Building the Kantorovich potential of three electrons on 12 sites of a triangular lattice

A finite lattice model has three electrons, at most one per site. Along two unit vectors at 60°, the sites are A (2,0), B (1,1), C (2,1), D (3,1), E (4,1), F (5,1), G (0,2), H (2,2), J (3,2), K (4,2), L (5,2), M (4,3):

    A
   B C D E F
  G   H J K L
           M

The Coulomb pair energy 100/r is rounded to w = 100, 58, 50, 38, 33, 29, 28, 25, 23, 22, 20 at squared distances r² = 1, 3, 4, 7, 9, 12, 13, 16, 19, 21, 25. The mean occupations are ρ = A 0.15, B 0.1, C 0.25, D 0.5, E 0.25, F 0.15, G 0.1, H 0.25, J 0.25, K 0.25, L 0.2, M 0.55. A plan is a mixture of configurations (lists of occupied sites) with these means, and V is the least mean repulsion of any plan. No quantum state with these occupations has less.

The pair energies are
    B   C   D   E   F   G   H   J   K   L   M
A 100 100  58  38  28  50  50  38  29  23  23
B     100  50  33  25 100  58  38  28  22  23
C         100  50  33  58 100  58  38  28  29
D             100  50  38 100 100  58  38  38
E                 100  28  58 100 100  58  50
F                      22  38  58 100 100  58
G                          50  33  25  20  22
H                             100  50  33  38
J                                 100  50  58
K                                     100 100
L                                         100

Given any potential u on the sites, call a configuration's repulsion minus its sum of u its net energy. If c is the lowest of the 220 net energies, averaging gives V ≥ c + Σ u_i ρ_i. Start from the potential of ρ less the one unit of charge nearest the site (its own first), rounded: u = A 65, B 63, C 94, D 118, E 118, F 89, G 54, H 104, J 128, K 126, L 84, M 79. The lowest is DGK, with c = 121 − 118 − 54 − 126 = −177, so V ≥ −177 + 296.55 = 119.55.

If every lowest configuration has at most k electrons in a set S, but ρ(S) > k, raising u on S by δ gains δ(ρ(S) − k), until a fuller configuration ties. Each step scans many sets for an S with a large gain. It lists the configurations that are lowest, then one that ties with them soonest and its present net energy.
1. S = DHJM has ρ = 1.55 but gets 1 from DGK. CJM has 2 there, at 145 − 94 − 128 − 79 = −156, so δ = 21. Now u = (65, 63, 94, 139, 118, 89, 54, 125, 149, 126, 84, 100), c = −198, V ≥ 131.1.
2. S = ACDEF has ρ = 1.3 but gets 1 from CJM, DGK. ADK has 2 there, at 145 − 65 − 139 − 126 = −185, so δ = 13. Now u = (78, 63, 107, 152, 131, 102, 54, 125, 149, 126, 84, 100), c = −211, V ≥ 135.
3. S = BL has ρ = 0.3 but gets none from ADK, ADM, CJM, DGK. BDK has 1 there, at 136 − 63 − 152 − 126 = −205, so δ = 6. Now u = (78, 69, 107, 152, 131, 102, 54, 125, 149, 126, 90, 100), c = −211, V ≥ 136.8.
4. S = EFL has ρ = 0.6 but gets none from ADK, ADM, BDK, CJM, DGK. CJL has 1 there, at 136 − 107 − 149 − 90 = −210, so δ = 1. Now u = (78, 69, 107, 152, 132, 103, 54, 125, 149, 126, 91, 100), c = −211, V ≥ 137.4.
5. S = FKLM has ρ = 1.15 but gets 1 from ADK, ADM, BDK, CJL, CJM, DGK, EHM. DFM has 2 there, at 146 − 152 − 103 − 100 = −209, so δ = 2. Now u = (78, 69, 107, 152, 132, 105, 54, 125, 149, 128, 93, 102), c = −213, V ≥ 137.7.

The lowest configurations can now be mixed into ρ, and such a plan attains the bound:
probability | configuration | repulsion | sum of u
0.25 | EHM | 58 + 50 + 38 = 146 | 359
0.2 | CJL | 58 + 28 + 50 = 136 | 349
0.15 | DFM | 50 + 38 + 58 = 146 | 359
0.1 | ADM | 58 + 23 + 38 = 119 | 332
0.1 | BDK | 50 + 28 + 58 = 136 | 349
0.1 | DGK | 38 + 58 + 25 = 121 | 334
0.05 | ADK | 58 + 29 + 58 = 145 | 358
0.05 | CJM | 58 + 29 + 58 = 145 | 358
Hence V = 0.25·146 + 0.2·136 + 0.15·146 + 0.1·119 + 0.1·136 + 0.1·121 + 0.05·145 + 0.05·145 = 137.7, which is 107.14 below the mean field, Σ_{i<j} w_ij ρ_i ρ_j ≈ 244.84. Relative to that 107.14, the gap was 17% initially, 6.2% after step 1, 0.84% after step 3 and 0.28% after step 4.